Ranking six arrangements of LiHeH₂⁵⁺ at R = 2.5 bohr

Two electrons (three for doublets and quartets) move in the continuum around fixed charges Z = 3, 2, 1 and 1. In atomic units Ĥ is the sum of h = −∇²/2 − ΣZ/r for each electron and the Coulomb energies among the electrons and among the centres. With R = 2.5, the shapes are:
(a) H(1), Li, He and H(2) lie on a line in that order, with spacing R (C∞v)
(b) He, H(1), Li and H(2) lie on a line in that order, with spacing R (C∞v)
(c) He, Li, H(1) and H(2) lie on a line in that order, with spacing R (C∞v)
(d) Li, H(1), H(2) and He lie on a line in that order, with spacing R (C∞v)
(e) Li, H(1), He and H(2) lie on a line in that order, with spacing R (C∞v)
(f) Li, He, H(1) and H(2) lie on a line in that order, with spacing R (C∞v)
How are their lowest singlets, triplets, doublets and quartets ordered?

Bounds are rounded outwards (lower ones down, upper ones up). Widths come from the printed bounds.

Each shape's own Coulomb energy, and certified bounds on its lowest one-electron levels, are:

shape | centres' energy | lower bounds on the levels of h
(a) | 2/2.5 + 3/2.5 + 6/2.5 + 2/5 + 3/5 + 1/7.5 ≈ 5.533 | 1σ −5.907, 2σ −3.822, 3σ −2.571
(b) | 2/2.5 + 2·3/2.5 + 1/5 + 6/5 + 2/7.5 ≈ 4.867 | 1σ −5.702, 2σ −3.156, 3σ −2.684
(c) | 1/2.5 + 3/2.5 + 6/2.5 + 2/5 + 3/5 + 2/7.5 ≈ 5.267 | 1σ −5.903, 2σ −3.578, 3σ −2.632
(d) | 1/2.5 + 2/2.5 + 3/2.5 + 2/5 + 3/5 + 6/7.5 = 4.2 | 1σ −5.384, 2σ −3.016, 3σ −2.519
(e) | 2·2/2.5 + 3/2.5 + 1/5 + 6/5 + 3/7.5 = 4.6 | 1σ −5.439, 2σ −3.408, 3σ −2.647
(f) | 1/2.5 + 2/2.5 + 6/2.5 + 2/5 + 3/5 + 3/7.5 = 5 | 1σ −5.645, 2σ −3.811, 3σ −2.444

The electrons' repulsion is positive, so filling those levels gives a lower bound, called bare. Bazley's bound restores part of the repulsion, by the Cauchy–Schwarz inequality 1/r₁₂ ≥ (Q r₁₂ Q)⁻¹ on a set Q of orbital pairs. Correlated Gaussians give the upper bound. If that lies below Bazley's bound ρ on the next level of the same symmetry (or a later one, if several are treated together), their residual, weighted by the inverse kinetic energy, gives a third lower bound (Temple and Lehmann). The lowest singlet has no node and so is totally symmetric, while for other spins the lower bounds are taken over every symmetry and Gaussians are tried in the likeliest. The leading configurations' weights are uncertified. Energies below include the centres' own, unrounded. Each enclosure's width is divided by the difference between the table's highest and lowest upper bounds, and braces group overlapping enclosures.

singlet | lowest found | bare | Bazley | best enclosure | width
(a) | ¹Σ⁺ (1σ)² 96% | −6.281 | −4.713 | [−4.5562092, −4.5561963] | 0.0049%
(b) | ¹Σ⁺ (1σ)² 96% | −6.538 | −4.969 | [−4.8153375, −4.8152965] | 0.015%
(c) | ¹Σ⁺ (1σ)² 96% | −6.540 | −4.970 | [−4.81880844, −4.81879863] | 0.0037%
(d) | ¹Σ⁺ (1σ)² 96% | −6.568 | −4.997 | [−4.8195413, −4.8195094] | 0.012%
(e) | ¹Σ⁺ (1σ)² 96% | −6.278 | −4.717 | [−4.5541923, −4.5541315] | 0.023%
(f) | ¹Σ⁺ (1σ)² 95% | −6.290 | −4.727 | [−4.5693566, −4.5693351] | 0.0081%

So (d) < (c) < (b) < (f) < (a) < (e), with (d) the lowest of these by at least 0.00070096. Of 15 comparisons with the upper bounds, the bare bounds settle 0, Bazley's 9 and the best 15. Without the centres' energy the order is (a) < (c) < (b) < (f) < (e) < (d).

triplet | lowest found | bare | Bazley | best enclosure | width
(a) | ³Σ⁺ 1σ 2σ over 99% | −4.196 | −3.782 | [−3.7707660, −3.7707477] | 0.0067%
(b) | ³Σ⁺ 1σ 2σ over 99% | −3.992 | −3.787 | [−3.7804530, −3.7804277] | 0.0092%
(c) | ³Σ⁺ 1σ 2σ over 99% | −4.215 | −3.793 | [−3.7831780, −3.7831585] | 0.0071%
(d) | ³Σ⁺ 1σ 2σ over 99% | −4.200 | −4.065 | [−4.0456194, −4.0456034] | 0.0058%
(e) | ³Σ⁺ 1σ 2σ over 99% | −4.247 | −4.045 | [−4.0389395, −4.0389195] | 0.0073%
(f) | ³Σ⁺ 1σ 2σ over 99% | −4.456 | −4.045 | [−4.0351845, −4.0351640] | 0.0075%

So (d) < (e) < (f) < (c) < (b) < (a), with (d) the lowest of these by at least 0.0066639. Of 15 comparisons with the upper bounds, the bare bounds settle 3, Bazley's 12 and the best 15. Without the centres' energy the order is (a) < (c) < (f) < (b) < (e) < (d).

doublet | lowest found | bare | Bazley | best enclosure | width
(a) | ²Σ⁺ | −10.103 | −7.712 | [−7.54684, −7.54508] | 11%
(b) | ²Σ⁺ | −9.694 | −7.716 | [−7.55855, −7.55711] | 9.0%
(c) | ²Σ⁺ | −10.118 | −7.712 | [−7.55087, −7.54905] | 11%
(d) | ²Σ⁺ | −9.584 | −7.743 | [−7.56237, −7.56113] | 7.7%
(f) | ²Σ⁺ | −10.101 | −7.716 | [−7.55187, −7.55000] | 12%

No doublet was sought for (e). For the others (d) < (b) < {(f), (c)} < (a), with (d) the lowest of these by at least 0.00258. Of 10 comparisons with the upper bounds, the bare bounds settle 0, Bazley's 0 and the best 9. Without the centres' energy the order is (a) < (c) < (f) < (b) < (d).

quartet | lowest found | bare | Bazley | best enclosure | width
(a) | ⁴Σ⁺ | −6.767 | −5.480 | [−5.480, −5.455] | 5.3%
(b) | ⁴Σ⁺ | −6.676 | −5.659 | [−5.659, −5.6389] | 4.3%
(c) | ⁴Σ⁺ | −6.847 | −5.684 | [−5.684, −5.6675] | 3.5%
(d) | ⁴Σ⁺ | −6.719 | −5.959 | [−5.9566, −5.9276] | 6.1%
(f) | ⁴Σ⁺ | −6.900 | −5.731 | [−5.731, −5.7140] | 3.6%

No quartet was sought for (e). For the others (d) < (f) < (c) < (b) < (a), with (d) the lowest of these by at least 0.1966. Of 10 comparisons with the upper bounds, the bare bounds settle 0, Bazley's 10 and the best 10. Without the centres' energy the order is (a) < (c) < (f) < (b) < (d).